Power iteration with two-sided bounds for the Bose–Hubbard model on the complete bipartite graph of 3 + 3 sites

The bonds ⟨ij⟩ are 1–4, 1–5, 1–6, 2–4, 2–5, 2–6, 3–4, 3–5, 3–6. N bosons have H = −Σ t(bᵢ†bⱼ + bⱼ†bᵢ) + Σ U nᵢ(nᵢ − 1)/2. Enclose the lowest eigenvalue E₀ for
  (a) N = 3; t = 1; U = 4
  (b) N = 3; t = 3; U = 2
  (c) N = 3; t = 3; U = 1
  (d) N = 3; t = 1; U = 2

Bounds are rounded outwards (lower ones down, upper ones up). Percentages come from the rounded numbers as printed.

(a) Use the symmetric wavefunction ψ of the N positions, labelled by the sites' occupations. A hop from a site with n bosons then carries a factor n. No off-diagonal element is positive, so by Perron–Frobenius some ground state is nonnegative and has every symmetry. Up to the site permutations (1 4 2 5 3 6) and (1 2), the amplitudes (with their weights) are ψ₁ on 300000 (6), ψ₂ on 210000 (36), ψ₃ on 200100 (54), ψ₄ on 111000 (12), ψ₅ on 110100 (108). The weight w counts the configurations that share an amplitude, times N!/Π nᵢ!. H is symmetric for the squared norm Σ wψ², and ⟨H⟩ = Σ wψ(Hψ)/Σ wψ². On the amplitudes, H acts as
  (Hψ)₁ = 12ψ₁ − 9ψ₃
  (Hψ)₂ = 4ψ₂ − 3ψ₃ − 6ψ₅
  (Hψ)₃ = −ψ₁ − 2ψ₂ + 2ψ₃ − 4ψ₅
  (Hψ)₄ = −9ψ₅
  (Hψ)₅ = −2ψ₂ − 2ψ₃ − ψ₄ − 4ψ₅

For any positive ψ, E₀ lies between the least and the greatest ratio Hψ/ψ (Collatz–Wielandt), taken entry by entry. A well-chosen constant minus H amplifies the ground state. Apply 8 − H repeatedly, removing common factors. Each row gives valid bounds, rounded outwards, with the first entry that sets each, and the best are kept:
ψ | Hψ | least ratio | greatest ratio
(1, 1, 1, 1, 1) | (3, −5, −5, −9, −9) | −9.0000 (ψ₄) | 3.0000 (ψ₁)
(5, 13, 13, 17, 17) | (−57, −89, −73, −153, −137) | −11.4000 (ψ₁) | −5.6153 (ψ₃)
(97, 193, 177, 289, 273) | (−429, −1397, −1221, −2457, −2121) | −8.5018 (ψ₄) | −4.4226 (ψ₁)
The last ψ has ⟨H⟩ = −92682792/12140568 ≤ −7.6341.

Hence −8.5018 ≤ E₀ ≤ −7.6341, a gap of 11% of the trial energy's depth below the best unsymmetrized configuration (at 0). Numerically (uncertified) E₀ ≈ −7.6598, so the lower bound has 97% of the slack.

(b) Now
  (Hψ)₁ = 6ψ₁ − 27ψ₃
  (Hψ)₂ = 2ψ₂ − 9ψ₃ − 18ψ₅
  (Hψ)₃ = −3ψ₁ − 6ψ₂ − 4ψ₃ − 12ψ₅
  (Hψ)₄ = −27ψ₅
  (Hψ)₅ = −6ψ₂ − 6ψ₃ − 3ψ₄ − 12ψ₅

Apply 2 − H repeatedly:
ψ | Hψ | least ratio | greatest ratio
(1, 1, 1, 1, 1) | (−21, −25, −25, −27, −27) | −27.0000 (ψ₄) | −21.0000 (ψ₁)
(23, 27, 27, 29, 29) | (−591, −711, −687, −783, −759) | −27.0000 (ψ₄) | −25.4444 (ψ₃)
(637, 765, 741, 841, 817) | (−16185, −19845, −19269, −22059, −21363) | −26.2295 (ψ₄) | −25.4081 (ψ₁)
The last ψ has ⟨H⟩ = −3487025232/133729272 ≤ −26.0752.

Hence −26.2295 ≤ E₀ ≤ −26.0752, a gap of 0.59% of the trial energy's depth below the best unsymmetrized configuration (at 0). Numerically E₀ ≈ −26.0760, so the lower bound has over 99% of the slack.

(c) Now
  (Hψ)₁ = 3ψ₁ − 27ψ₃
  (Hψ)₂ = ψ₂ − 9ψ₃ − 18ψ₅
  (Hψ)₃ = −3ψ₁ − 6ψ₂ − 5ψ₃ − 12ψ₅
  (Hψ)₄ = −27ψ₅
  (Hψ)₅ = −6ψ₂ − 6ψ₃ − 3ψ₄ − 12ψ₅

Apply −H repeatedly:
ψ | Hψ | least ratio | greatest ratio
(1, 1, 1, 1, 1) | (−24, −26, −26, −27, −27) | −27.0000 (ψ₄) | −24.0000 (ψ₁)
(24, 26, 26, 27, 27) | (−630, −694, −682, −729, −717) | −27.0000 (ψ₄) | −26.2307 (ψ₃)
(630, 694, 682, 729, 717) | (−16524, −18350, −18068, −19359, −19047) | −26.5649 (ψ₅) | −26.2285 (ψ₁)
The last ψ has ⟨H⟩ = −2830601448/106735896 ≤ −26.5196.

Hence −26.5649 ≤ E₀ ≤ −26.5196, a gap of 0.17% of the trial energy's depth below the best unsymmetrized configuration (at 0). Numerically E₀ ≈ −26.5199, so the lower bound has over 99% of the slack.

(d) Now
  (Hψ)₁ = 6ψ₁ − 9ψ₃
  (Hψ)₂ = 2ψ₂ − 3ψ₃ − 6ψ₅
  (Hψ)₃ = −ψ₁ − 2ψ₂ − 4ψ₅
  (Hψ)₄ = −9ψ₅
  (Hψ)₅ = −2ψ₂ − 2ψ₃ − ψ₄ − 4ψ₅

Apply 4 − H repeatedly:
ψ | Hψ | least ratio | greatest ratio
(1, 1, 1, 1, 1) | (−3, −7, −7, −9, −9) | −9.0000 (ψ₄) | −3.0000 (ψ₁)
(7, 11, 11, 13, 13) | (−57, −89, −81, −117, −109) | −9.0000 (ψ₄) | −7.3636 (ψ₃)
(85, 133, 125, 169, 161) | (−615, −1075, −995, −1449, −1329) | −8.5740 (ψ₄) | −7.2352 (ψ₁)
The last ψ has ⟨H⟩ = (−313650 − 5147100 − 6716250 − 2938572 − 23108652)/(43350 + 636804 + 843750 + 342732 + 2799468) ≤ −8.1918.

Hence −8.5740 ≤ E₀ ≤ −8.1918, a gap of 4.7% of the trial energy's depth below the best unsymmetrized configuration (at 0). Numerically E₀ ≈ −8.1964, so the lower bound has 99% of the slack.